Is there a complete gap above band 2 of a rectangular lattice with plane group p2mg?

An atom in the infinite continuum has H = −∇² + V with

V = 2 cos y − 2 sin x sin y − 0.8 cos 2y.

The coordinates are the phases bᵢ·r of the cell's reciprocal basis, so ∇² = ∂x² + 0.75∂y², with energies in units of ħ²b₁²/2m. Reciprocal vectors G = (h, j) have integer entries, and |G|² = h² + 0.75j². Bound Δ = min E₃(k) − max E₂(k), over the whole Brillouin zone of the primitive cell.

Bounds are rounded outwards (lower ones down, upper ones up), and squared distances are rounded up. Percentages and bounds on Δ come from the printed numbers, unless marked “before rounding” or “by slope”.

Term by term V ≥ −(2×1 + 2×1 + 0.8×1) = −4.8, and subdividing the cell proves V ≥ v = −3.18.

Symmetry and time reversal leave 1/4 of the zone, a quadrilateral with corners Γ = (0, 0), Y = (0, 1/2), X = (1/2, 0) and S = (1/2, 1/2), where |k|² ≤ 7/16. Plane waves up to a cutoff give upper bounds. On the rest H(k) ≥ d(G) = (|G| − |k|max)² − 3.18. If every d exceeds 0.3, subtracting Σ V|G⟩⟨G|V/(d − 0.3) over them (Schur) gives a lower matrix, whose levels below 0.3 are lower bounds at every k. Where a coarse search puts the edges, the two matrices give:

G² up to | waves | least d | E₂ at Γ | E₃ at Γ
3 | 11 | (√4 − 0.661)² − 3.18 ≈ −1.4 | ≤ −0.779, no lower bound | ≤ −0.249, no lower bound
6.75 | 23 | (√7 − 0.661)² − 3.18 ≈ 0.8 | [−1.507, −0.917] | [−1.407, −0.540]
13 | 51 | (√15.75 − 0.661)² − 3.18 ≈ 7.8 | [−0.94170, −0.94120] | [−0.59454, −0.59370]
27 | 95 | (√27.75 − 0.661)² − 3.18 ≈ 18.0 | [−0.941435, −0.941433] | [−0.594086, −0.594082]

With 95 waves, the symmetry points and corners show that Δ ≤ −0.594 + 0.942 = 0.348:

k | levels for V = 0 | lower bands, roughly | E₂ | E₃
Γ | 0, 3/4 (×2) | −1.70 | [−0.942, −0.941] | [−0.595, −0.594]
Y | 3/16 (×2), 19/16 (×4) | −1.70 | [−0.943, −0.942] | [−0.594, −0.593]
X | 1/4 (×2), 1 (×4) | −1.47 | [−1.472, −1.471] | [0.203, 0.204]
S | 7/16 (×4) | −1.47 | [−1.472, −1.471] | [0.190, 0.191]

In between, use that H(k) − |k|² is affine in k. Cut the domain into six cells and freeze the two lowest states of each centre. Their top Ritz value is at least E₂ and convex in k, so the corners prove E₂ ≤ −0.843:

corners | top Ritz value there
Γ, Y, (1/4, 1/4) | −0.845, −0.847, −1.133
Γ, (1/4, 0), (1/4, 1/4) | −0.843, −1.183, −1.165
(1/4, 0), X, (1/4, 1/4) | −1.188, −1.453, −1.172
(1/4, 1/4), Y, (1/4, 1/2) | −1.165, −0.845, −1.183
(1/4, 1/4), (1/4, 1/2), S | −1.172, −1.188, −1.453
(1/4, 1/4), X, S | −1.188, −1.412, −1.412

For E₃, cut the domain afresh, and in each cell add to the lower matrix a large multiple of the projector on the centre's two lowest states. That has rank two, so the least eigenvalue μ is still at most E₃. For any point c, μ − |k − c|² is concave in k, so its least value at the corners bounds the whole cell. With rounded entries this gives E₃ ≥ −0.686:

corners | μ there | c | squared distance to c | least difference
Γ, Y, (1/4, 1/4) | −0.639, −0.638, −0.326 | (0, 0.25) | 0.047, 0.047, 0.063 | −0.686
Γ, (1/4, 0), (1/4, 1/4) | −0.684, −0.270, −0.274 | Γ | 0, 0.063, 0.110 | −0.684
(1/4, 0), X, (1/4, 1/4) | −0.265, 0.189, −0.271 | (0.25, 0.14) | 0.015, 0.078, 0.010 | −0.281
(1/4, 1/4), Y, (1/4, 1/2) | −0.275, −0.683, −0.273 | Y | 0.110, 0, 0.063 | −0.683
(1/4, 1/4), (1/4, 1/2), S | −0.270, −0.269, 0.176 | (0.25, 0.37) | 0.011, 0.013, 0.076 | −0.282
(1/4, 1/4), X, S | −0.270, 0.168, 0.155 | (1/4, 1/4) | 0, 0.110, 0.110 | −0.270

Conversely, E₂ ≥ −0.941435 at Γ and E₃ ≤ −0.594082 there too, so Δ ≤ 0.347353. The slack is the distance to that, as a share of its size. Now bisect the worst cell repeatedly, each half keeping its parent's bound if that is better. Here the corner values and distances aren't rounded. For comparison, the last column uses only that √(E + 3.18) has slope at most 1 in k, with at least as many cells.

cells | max E₂ ≤ | min E₃ ≥ | Δ ≥ | slack | time | Δ ≥, by slope
2 + 2 | −0.761 | −0.733 | 0.028 | 92% | 26 ms | −1.581
6 + 6 | −0.843 | −0.685 | 0.158 | 55% | 0.1 s | −0.698
24 + 24 | −0.914 | −0.620 | 0.294 | 15% | 0.5 s | −0.109
100 + 100 | −0.9401 | −0.5957 | 0.3444 | 0.85% | 2.0 s | 0.208
400 + 400 | −0.941432 | −0.594096 | 0.347336 | 0.0049% | 7.6 s | 0.285

So 0.347336 ≤ Δ ≤ 0.347353, and the gap is complete. Before rounding, the cutoff's uncertainty in the two levels behind the upper bound makes up 23% of this interval. Discarding the cells whose bounds rule them out puts the maximum within 0.022 of Γ and the minimum within 0.22 of Γ, up to symmetry.

The same proof at other depths gives:

V scaled by | max E₂ | min E₃ | Δ
0.25 | [0.589, 0.590] | [0.537, 0.538] | [−0.053, −0.051]
0.5 | [0.158, 0.159] | [0.416, 0.418] | [0.257, 0.260]
0.75 | [−0.369, −0.367] | [−0.069, −0.068] | [0.298, 0.301]
1 | [−0.941435, −0.941432] | [−0.594096, −0.594082] | [0.347336, 0.347353]

The gap opens between 0.25 and 0.5 times this depth.